Weighted clusters for a compass-type model on the maple-leaf lattice, K = (1, 1, 1)

Spins 1/2 with Pauli matrices σ = (X, Y, Z) sit on the infinite maple-leaf lattice (3⁴.6). Its 2D cell has six sites (A1 to A6), and A4(0,−1) is A4 shifted by (0,−1) cells. Each cell's 15 bonds form three symmetry classes:
class 1, K₁ = 1: x-bonds A1–A2, A1–A6, A2–A6, A3–A4, A3–A5, A4–A5 (making triangles)
class 2, K₂ = 1: x-bonds A1–A4(0,−1), A2–A3, A5–A6(−1,0) (making dimers)
class 3, K₃ = 1: y-bonds A1–A3(0,−1), A1–A5(1,0), A2–A4(0,−1), A2–A5, A3–A6, A4–A6(−1,0) (making hexagons)
H = Σ K σᵞᵢσᵞⱼ counts each bond once. Here γ is the bond's own axis. Bound the ground-state energy per site, e.

Bounds are rounded outwards (lower ones down, upper ones up). Gaps and percentages come from the printed numbers.

Let k₁, k₂, k₃ be the means of ⟨σᵞσᵞ⟩ over each class. Then e = k₁ + 0.5 k₂ + k₃. A site's half of its bonds splits by axis into anticommuting sums, with norms (1.5, 1) at A1. Their squares add, so e ≥ −√(1.5² + 1²) ≥ −1.8028.

Any state bounds e from above. These repeat a unit along the given cell vectors, perhaps with commuting or disjoint gates on top, so that interval arithmetic can evaluate them on the infinite lattice.
optimized unit | repeated by | e ≤
six unentangled spins | (1,0) (0,1) | −1 + 10⁻⁶
six spins with 15 commuting gates exp(−iθSᶻSᶻ), one a bond, in local axes | (1,0) (0,1) | −1.1645
one 13-site and one 11-site cluster | (2,4) (1,0) | −1.1345
one 14-site and one 10-site cluster joined by four 4-site and one 2-site gate | (2,0) (0,2) | −1.1708

For Anderson's cluster bound, spread one cell's total couplings, 6 for k₁, 3 for k₂ and 6 for k₃, over the matching terms in a cluster, to make an operator W. Averaged over its symmetry copies, ⟨W⟩ = 6e in the ground state, so e ≥ λ/6 for its lowest eigenvalue λ. The weights can be tuned, and other terms added with weights that cancel over equivalent places, since neither changes that average. These are six of 47 clusters tried with tuned weights, each the best trade-off of bound and simplicity in its size range, except IV, picked as a weaker contrast:
I, A1 with four of its five neighbours: A1, A5(1,0), A6, A2, A4(0,−1)
II, A1 with its five neighbours and one further site: A1, A5(1,0), A6, A2, A4(0,−1), A3(0,−1), A3
III, A1 with its five neighbours and three further sites: A1, A5(1,0), A6, A2, A4(0,−1), A3(0,−1), A3, A5(0,−1), A2(0,−1)
IV, a class-1 triangle with three of its six neighbours and three further sites: A1, A2, A6, A3, A4(0,−1), A5(1,0), A1(0,1), A2(1,0), A6(−1,−1)
V, a class-2 bond with its six neighbours and two further sites: A1, A4(0,−1), A2, A3(0,−1), A6, A5(0,−1), A5(1,0), A6(−1,−1), A3, A2(0,−1)
VI, a class-1 triangle with its six neighbours and three further sites: A1, A2, A6, A3, A4(0,−1), A5(1,0), A5, A3(0,−1), A4(1,0), A4, A3(1,0), A5(0,−1)

The table has certified lower bounds on e, with the number of free weights in brackets. The gap is from a row's best bound to the best trial state's energy, relative to that energy's magnitude, 1.1708.
cluster | sites | bonds by class | equal weights | tuned weights | added pair terms | added four-site terms | gap | seconds
I | 5 | 3+2+2 | −1.3393 | −1.2983 (4) | −1.2952 (15) | −1.2890 (36) | 10% | 0.1
II | 7 | 4+3+4 | −1.3306 | −1.2662 (8) | −1.2482 (36) | not run | 6.6% | 0.2
III | 9 | 6+4+5 | −1.2799 | −1.2366 (12) | −1.2179 (66) | not run | 4.0% | 1
IV | 9 | 3+3+6 | −1.3183 | −1.2752 (1) | −1.2448 (6) | not run | 6.3% | 0.2
V | 10 | 6+5+6 | −1.2723 | −1.2256 (6) | −1.2116 (30) | not run | 3.5% | 0.8
VI | 12 | 12+3+6 | −1.2445 | −1.2200 (4) | −1.2147 (18) | not run | 3.7% | 4
On V, tuned weights close 46% of the gap from −1.2723 and added pair terms 14%.

Number the sites of VI from 1 to 12. Each row's terms share its weight evenly.
for | terms | equal weight | mean in a ground state of that W | tuned weight
k₁ | 1–2, 1–3, 2–3 | 1.5 | −0.188 | 3.32
k₁ | 4–7, 5–8, 6–9 | 1.5 | −0.201 | 1.22
k₁ | 4–10, 5–12, 6–11 | 1.5 | −0.291 | 0.9
k₁ | 7–10, 8–12, 9–11 | 1.5 | −0.301 | 0.56
k₂ | 1–5, 2–4, 3–6 | 3 | −0.420 | 3
k₃ | 1–6, 2–5, 3–4 | 3 | −0.761 | 4.44
k₃ | 1–8, 2–7, 3–9 | 3 | −0.818 | 1.56
Equal weights let k₁ be −0.301 on 7–10 but −0.188 on the equivalent 1–2. Tuning gives these two terms the weights 0.19 and 1.1, and both means become −0.238 in a mixture of the tuned W's lowest states. With these rounded weights, interval Cholesky factorization proves W ≥ −7.3229, so e ≥ −1.2205. The table's −1.2200 comes from a separate certificate, with the weights tuned to seven decimals.

That optimum still tells apart operators that the lattice makes equivalent. Added terms equalize the set below, the best of up to four tried, using one of the 14 further free weights.
added terms | mean beforehand | weight
X₁X₆, X₂X₅, X₃X₄ | 0.352 | 0.37
X₁X₈, X₂X₇, X₃X₉ | 0.238 | −0.37
The seven earlier weights are now 3.57, 0.94, 0.88, 0.61, 3, 4.87, 1.13. With this rounding, W ≥ −7.2983, so e ≥ −1.2164, a gain of 0.0041. The table's −1.2147 comes from a separate certificate, with all 18 free weights tuned to seven decimals.

The best lower bound is the table's entry for V with added pair terms, whose certificate isn't printed. So −1.2116 ≤ e ≤ −1.1708, which is 0.1708 to 0.2116 below the unentangled state's −1. Diagonalizing 12 sites with periods (1,2) (1,0) gives an uncertified −1.1927.
uncertified mean | optimum of cluster V | best trial state | difference × coefficient in e
k₁ | −0.2407 | −0.1914 | 0.0493
k₂ | −0.4151 | −0.2907 | 0.0622
k₃ | −0.7633 | −0.8341 | −0.0708
The last column adds up to 0.0407, which differs from cluster V's gap of 0.0408 owing to rounding.

Retuning cluster V, without added terms, at other values of K₃ gives these bounds, beside its uncertified means:
K₃ | e ≥ | k₁ | k₂ | k₃
0.25 | −0.8499 | −0.33 | −0.96 | −0.15
0.5 | −0.9161 | −0.32 | −0.81 | −0.39
0.75 | −1.0444 | −0.28 | −0.58 | −0.63
1.25 | −1.4320 | −0.21 | −0.29 | −0.86
1.5 | −1.6519 | −0.19 | −0.23 | −0.90
2 | −2.1139 | −0.15 | −0.16 | −0.94
Used as a trial state at another K₃, the original ground state has energy e + (k₃)(K₃ − 1), which can't be below that row's bound. Since e ≤ −1.1708, K₃ = 2 gives k₃ ≥ (−2.1139 + 1.1708)/1 ≥ −0.944 and K₃ = 0.5 gives k₃ ≤ (−0.9161 + 1.1708)/(−0.5) ≤ −0.509.